Stacking of close-packed layers, with J₁, J₂, J₃ and K

An infinite stack of close-packed layers has each layer in position A, B or C, unlike the one below. Let σᵢ = +1 if the step to layer i is A→B, B→C or C→A, and −1 otherwise. The energy is the sum over i of w = −J₁σᵢ₋₁σᵢ − J₂σᵢ₋₂σᵢ − J₃σᵢ₋₃σᵢ − Kσᵢ₋₄σᵢ₋₃σᵢ₋₁σᵢ. Bound the least energy per layer, E₀, over all sequences, for (J₁, J₂, J₃, K) = (2, −3, −2, 2), (−1, 2, 1, 1) and (1, 1, −1, 1).

Call a layer h if its two neighbours have the same position, and c otherwise. Then σ changes sign exactly at the h layers, so the letters fix every term. A sequence is a walk v → v′ on 8 states, the last three symbols, and w(x) is the cost of appending x. For any function u, u(v′) − u(v) telescopes, so E₀ ≥ min [w + u(v′) − u(v)] over all steps. Any cycle's mean cost is an upper bound, and the best u reaches the minimum mean cycle.

For (2, −3, −2, 2), no step is cheaper than appending c to cch, so E₀ ≥ −2 − 3 − 2 − 2 = −9.

v | w(c) | w(h)
ccc | 1 | −1
cch | −9 | 9
chc | −3 | 3
chh | −5 | 5
hcc | 5 | −5
hch | −5 | 5
hhc | 1 | −1
hhh | −1 | 1

Write the state as abd, with c = +1 and h = −1. A linear program finds the best polynomial u of each degree.
Degree 1, 3 coefficients: u = (−a − 5b)/3 gives E₀ ≥ −17/3. Then no excess Δ = w + u(v′) − u(v) + 17/3 is negative:

v | u | Δ(c) | Δ(h)
ccc | −2 | 20/3 | 14/3
cch | −2 | 0 | 18
chc | 4/3 | 0 | 6
chh | 4/3 | 4/3 | 34/3
hcc | −4/3 | 10 | 0
hch | −4/3 | 10/3 | 40/3
hhc | 2 | 10/3 | 4/3
hhh | 2 | 14/3 | 20/3

Δ vanishes along cch → chc → hcc → cch, which repeats (cch), the polytype 6H with layers ABCACB, so E₀ = (J₂ + 3J₃ − J₁ − 3K)/3 = −17/3. No other cycle ties. A cheapest fault, …(cch) chcch (cch)…, pays 6 on chc → hch and 10/3 on hch → chc, or 28/3 in all. Now vary J₂ alone. As E₀ is concave, certificates at the crossings and limits (not shown) prove the whole table.

a ground state | E₀ | range
(ch) = 4H | 2 + J₂ | J₂ ≤ −10
(cch) = 6H | (J₂ − 14)/3 | −10 ≤ J₂ ≤ 2
(c) = 3C | −2 − J₂ | J₂ ≥ 2

For (−1, 2, 1, 1), no step is cheaper than appending h to hch, so E₀ ≥ −1 − 2 − 1 − 1 = −5.

v | w(c) | w(h)
ccc | −3 | 3
cch | 3 | −3
chc | −1 | 1
chh | 1 | −1
hcc | −1 | 1
hch | 5 | −5
hhc | 1 | −1
hhh | 3 | −3

Degree 1, 3 coefficients: u = a gives E₀ ≥ −3. Then no excess Δ = w + u(v′) − u(v) + 3 is negative:

v | u | Δ(c) | Δ(h)
ccc | 1 | 0 | 6
cch | 1 | 6 | 0
chc | 1 | 0 | 2
chh | 1 | 2 | 0
hcc | −1 | 4 | 6
hch | −1 | 10 | 0
hhc | −1 | 4 | 2
hhh | −1 | 6 | 0

Δ vanishes along ccc → ccc, which repeats (c), the polytype 3C with layers ABC, so E₀ = −J₁ − J₂ − J₃ − K = −3. The only other such cycle, (h) = 2H, shares no state with it, so there is no residual entropy. Now vary J₂ alone.

a ground state | E₀ | range
(ch) = 4H | 1 + J₂ | J₂ ≤ −5
(chh) = 9R | (J₂ − 7)/3 | −5 ≤ J₂ ≤ 1
(c) = 3C | −1 − J₂ | J₂ ≥ 1

For (1, 1, −1, 1), no step is cheaper than appending c to chc, so E₀ ≥ −1 − 1 − 1 − 1 = −4.

v | w(c) | w(h)
ccc | −2 | 2
cch | −2 | 2
chc | −4 | 4
chh | 0 | 0
hcc | 0 | 0
hch | 0 | 0
hhc | −2 | 2
hhh | 2 | −2

Degree 1, 3 coefficients: u = −a gives E₀ ≥ −2. Then no excess Δ = w + u(v′) − u(v) + 2 is negative:

v | u | Δ(c) | Δ(h)
ccc | −1 | 0 | 4
cch | −1 | 0 | 4
chc | −1 | 0 | 8
chh | −1 | 4 | 4
hcc | 1 | 0 | 0
hch | 1 | 0 | 0
hhc | 1 | 0 | 4
hhh | 1 | 4 | 0

Δ vanishes along ccc → ccc, which repeats (c), the polytype 3C with layers ABC, so E₀ = −J₁ − J₂ − J₃ − K = −2. The only other such cycles, (h) = 2H and (cch) = 6H, share no state with it or each other, so there is no residual entropy. Now vary K alone.

a ground state | E₀ | range
(ccchhh) = 12H | (3K − 1)/3 | K ≤ −2/3
(ccch) = 8H | −1 | −2/3 ≤ K ≤ 0
(c) = 3C | −1 − K | K ≥ 0